Quenched free energy of a disordered Blume–Capel chain

An infinite chain has spins σ = 0, ±1. A step adds a spin, with weight x^(1 + σσ′) for its bond, times u if it is ±1 or v if it is 0. Steps are independently of type A with x = 4 or B with x = 3, equally likely, and u = 1 and v = 1 throughout. Bound γ = lim ⟨ln Z⟩/N = −βf per step.

Bounds are rounded outwards (lower ones down, upper ones up), as are the least and greatest ratios below. Gaps come from the printed numbers.

The state is the last spin, ±1 or 0. From the old state (row) to the new (column), the transfer matrices are A = [17 4; 8 4] and B = [10 3; 6 3].

By Jensen, averaging Z itself bounds γ from above: (1/2)A + (1/2)B = [27 7; 14 7]/2 has the characteristic polynomial 4λ² − 68λ + 91 and top eigenvalue (17 + 3√22)/2 ≈ 15.5356, so γ ≤ 2.7432. Multiplying each type's matrix by some c > 0 only adds ⟨ln c⟩ to γ, but can improve this annealed bound (Morita). Annealing shifts the types' frequencies to 0.615 and 0.385, and c = (3, 5) counters that. It gives [101 27; 54 27]/2, with eigenvalue (64 + √2827)/2 ≈ 58.5848, and subtracting (1/2) ln 3 + (1/2) ln 5 leaves γ ≤ 2.7165. Such weights on runs of 2, 3 and 4 steps give 2.7161927, 2.7161927 and 2.7161927. From below, ln Z is convex in the entries' logarithms, so each entry may be replaced by its geometric mean: [13.0384 3.46410; 6.92820 3.46410] has eigenvalue 15.1008, and γ ≥ 2.7147.

End the product of matrices with the column e = (3, 2), which doesn't change γ. A step M after the k steps W multiplies Z by a weighted mean of the ratios of WMe's components to We's, whatever came earlier. So the mean logarithms of the least and greatest ratio bound γ.
k = 0: Ae = (59, 32): 16 to 59/3; Be = (36, 24): 12. So (1/2) ln 16 + (1/2) ln 12 ≤ γ ≤ (1/2) ln(59/3) + (1/2) ln 12, or 2.628 ≤ γ ≤ 2.732.
k = 1: AAe = (1131, 600): 75/4 to 1131/59; ABe = (708, 384): 12; BAe = (686, 450): 75/4 to 343/18; BBe = (432, 288): 12. So (1/2) ln(75/4) + (1/2) ln 12 ≤ γ ≤ (1/4) ln(1131/59) + (1/2) ln 12 + (1/4) ln(343/18), or 2.7080 ≤ γ ≤ 2.7177.
k = 2: AAAe = (21627, 11448): 477/25 to 19.123; AABe = (13572, 7200): 12; ABAe = (13462, 7288): 911/48 to 19.015; ABBe = (8496, 4608): 12; BAAe = (13110, 8586): 477/25 to 19.111; BABe = (8232, 5400): 12; BBAe = (8210, 5466): 911/48 to 19.005; BBBe = (5184, 3456): 12. The unrounded ratios give 2.71544 ≤ γ ≤ 2.71633.
k = 3: AAAAe = (413451, 218808): 1013/53 to 19.118; AAABe = (259524, 137376): 12; AABAe = (258006, 136848): 19.006 to 19.011; AABBe = (162864, 86400): 12; ABAAe = (257214, 139224): 19.103 to 19.107; ABABe = (161544, 87456): 12; ABBAe = (161434, 87544): 18.998 to 19.002; ABBBe = (101952, 55296): 12; BAAAe = (250614, 164106): 1013/53 to 19.117; BAABe = (157320, 103032): 12; BABAe = (156484, 102636): 19.006 to 19.010; BABBe = (98784, 64800): 12; BBAAe = (156858, 104418): 19.103 to 19.106; BBABe = (98520, 65592): 12; BBBAe = (98498, 65658): 18.998 to 19.001; BBBBe = (62208, 41472): 12. The unrounded ratios give 2.716124 ≤ γ ≤ 2.716205.

Gaps are relative to the plain annealed bound's excess over the last row's midpoint, 0.0270.
k | sequences | γ ≥ | γ ≤ | gap | time
3 | 16 | 2.716124 | 2.716205 | 0.30% | <0.01 s
4 | 32 | 2.7161864 | 2.7161938 | 0.027% | <0.01 s
5 | 64 | 2.71619209 | 2.71619276 | 0.0025% | <0.01 s

The periodic chain AB = [194 63; 104 36] grows at 2.7149 per step, below γ. Long pure stretches, with eigenvalues (21 + 3√33)/2 and 12, give 2.7177, above γ.